Handy–Bessis bounds for the well 0.1 exp(3x) + 3 exp(2x) + 6 exp(x) + exp(−2x)

A particle on the whole line has H = p² + V, with V = 0.1 exp(3x) + 3 exp(2x) + 6 exp(x) + exp(−2x) and ħ = 2m = 1. Bound the lowest level, E₀.

Bounds, including derived ones, are rounded outwards (lower ones down, upper ones up). Widths and widening factors come from the printed numbers, and keep two significant digits.

In z = eˣ the potential is 0.1z³ + 3z² + 6z + z⁻², and a prime is d/dx = z d/dz. The lowest state has no node, so μₜ = ∫zᵗψ dx are the moments of a positive measure. For a test function h, (H − E)h = R with
  R = −h″ + (0.1z³ + 3z² + 6z + z⁻² − E)h.
At E = E₀, ∫Rψ dx = 0. Taking h = zᵗ for any integer t gives
  0.1μₜ₊₃ + 3μₜ₊₂ + 6μₜ₊₁ − [t² + E]μₜ + μₜ₋₂ = 0
With μ₀ = 1, in terms of E, μ₁, μ₋₁, μ₂ and μ₋₂,
  μ₃ = 10E − 60μ₁ − 30μ₂ − 10μ₋₂
  μ₋₃ = −6 − 3μ₁ + μ₋₁ + Eμ₋₁ − 0.1μ₂
  μ₄ = −300E + 1810μ₁ + 10Eμ₁ − 10μ₋₁ + 840μ₂ + 300μ₋₂
  μ₋₄ = −3 − 0.1μ₁ − 6μ₋₁ + 4μ₋₂ + Eμ₋₂

Their Hankel matrix must be positive, also when weighted by z. Where that fails, some h has R > 0, which the integral above forbids at E₀. At E = 9,
  h = 1000z² − 4300z + 6100 − 1900z⁻¹ + 200z⁻² + z⁻³
  h″ = 4000z² − 4300z − 1900z⁻¹ + 800z⁻² + 9z⁻³
  R = 100z⁵ + 2570z⁴ − 6290z³ − 20690z² + 73920z − 64699.9 + 15903z⁻¹ + 3506z⁻² − 1918z⁻³ + 200z⁻⁴ + z⁻⁵
R is positive for z > 0, with minimum 69 at z ≈ 0.562. As h > 0 too, the local energy E + R/h exceeds E, and E₀ > 9 (Barta).
At E = 13,
  h = 20000z³ − 130000z² + 322000z − 331000 + 120000z⁻¹ − 18000z⁻² + 1000z⁻³ + z⁻⁴
  h″ = 180000z³ − 520000z² + 322000z + 120000z⁻¹ − 72000z⁻² + 9000z⁻³ + 16z⁻⁴
  R = 2000z⁶ + 47000z⁵ − 237800z⁴ − 287100z³ + 3161000z² − 6115800z + 4839100 − 1462999.9z⁻¹ − 18997z⁻² + 98006z⁻³ − 18029z⁻⁴ + 1000z⁻⁵ + z⁻⁶
R is positive for z > 0, with minimum 1000 at z ≈ 1.15. Here h changes sign at z ≈ 0.234 and 1.53. Kept only where h < 0, so that hR < 0, the test function is a trial state of energy below E, so E₀ < 13.
The table has the best bounds found as more moments are used, each with an exactly checked h. Diagonalization guides the search for E. The interval's width is relative to the first excitation energy, E₁ − E₀ ≈ 6.94.

moments | matrix size | E₀ | width | seconds
z⁻³ to z³ | 4 | ≥ 7.4 | — | 0.02
z⁻⁴ to z⁴ | 5 | ≥ 7.8 | — | 0.03
z⁻⁵ to z⁵ | 6 | ≥ 9.4 | — | 0.03
z⁻⁶ to z⁶ | 7 | [9.5, 12.5] | 0.43 | 0.03
z⁻⁷ to z⁷ | 8 | [10.34, 12.5] | 0.31 | 0.05
z⁻⁸ to z⁸ | 9 | [10.36, 11.06] | 0.10 | 0.06
z⁻¹⁰ to z¹⁰ | 11 | [10.66, 10.85] | 0.027 | 0.09
z⁻¹² to z¹² | 13 | [10.750, 10.794] | 0.0063 | 0.1
z⁻¹⁴ to z¹⁴ | 15 | [10.772, 10.7827] | 0.0015 | 0.2
z⁻¹⁶ to z¹⁶ | 17 | [10.7776, 10.7802] | 3.7×10⁻⁴ | 0.3

With moments from z⁻⁸ to z⁸: leaving out the matrix weighted by z widens the interval to [5.8, 190.2], by a factor of 260.

Let E* be the lowest level for V = 0.1 exp(3x) + 3 exp(2x) + 3 exp(x) + exp(−2x). With test functions h,
  R = −h″ + (0.1z³ + 3z² + 3z + z⁻² − E)h
  0.1μₜ₊₃ + 3μₜ₊₂ + 3μₜ₊₁ − [t² + E]μₜ + μₜ₋₂ = 0
  μ₃ = 10E − 30μ₁ − 30μ₂ − 10μ₋₂
  μ₋₃ = −3 − 3μ₁ + μ₋₁ + Eμ₋₁ − 0.1μ₂
  μ₄ = −300E + 910μ₁ + 10Eμ₁ − 10μ₋₁ + 870μ₂ + 300μ₋₂
At E = 7,
  h = 1000z² − 4000z + 5900 − 1900z⁻¹ + 200z⁻² + z⁻³
  h″ = 4000z² − 4000z − 1900z⁻¹ + 800z⁻² + 9z⁻³
  R = 100z⁵ + 2600z⁴ − 8410z³ − 5490z² + 44020z − 45399.9 + 11803z⁻¹ + 3703z⁻² − 1916z⁻³ + 200z⁻⁴ + z⁻⁵
R is positive for z > 0, with minimum 130 at z ≈ 0.664. Also h > 0, so E* > 7.
At E = 11,
  h = 10000z³ − 80000z² + 235000z − 277000 + 108000z⁻¹ − 17000z⁻² + 1000z⁻³ + z⁻⁴
  h″ = 90000z³ − 320000z² + 235000z + 108000z⁻¹ − 68000z⁻² + 9000z⁻³ + 16z⁻⁴
  R = 1000z⁶ + 22000z⁵ − 186500z⁴ + 237300z³ + 1084800z² − 3318700z + 3240100 − 1108999.9z⁻¹ − 18997z⁻² + 88003z⁻³ − 17027z⁻⁴ + 1000z⁻⁵ + z⁻⁶
R is positive for z > 0, with minimum 3600 at z ≈ 0.337. Here h changes sign at z ≈ 0.259 and 1.80, so E* < 11.
Moments from z⁻¹⁶ to z¹⁶ put E* in [8.7107, 8.71214], and E* − E₀ in [−2.06950, −2.06546].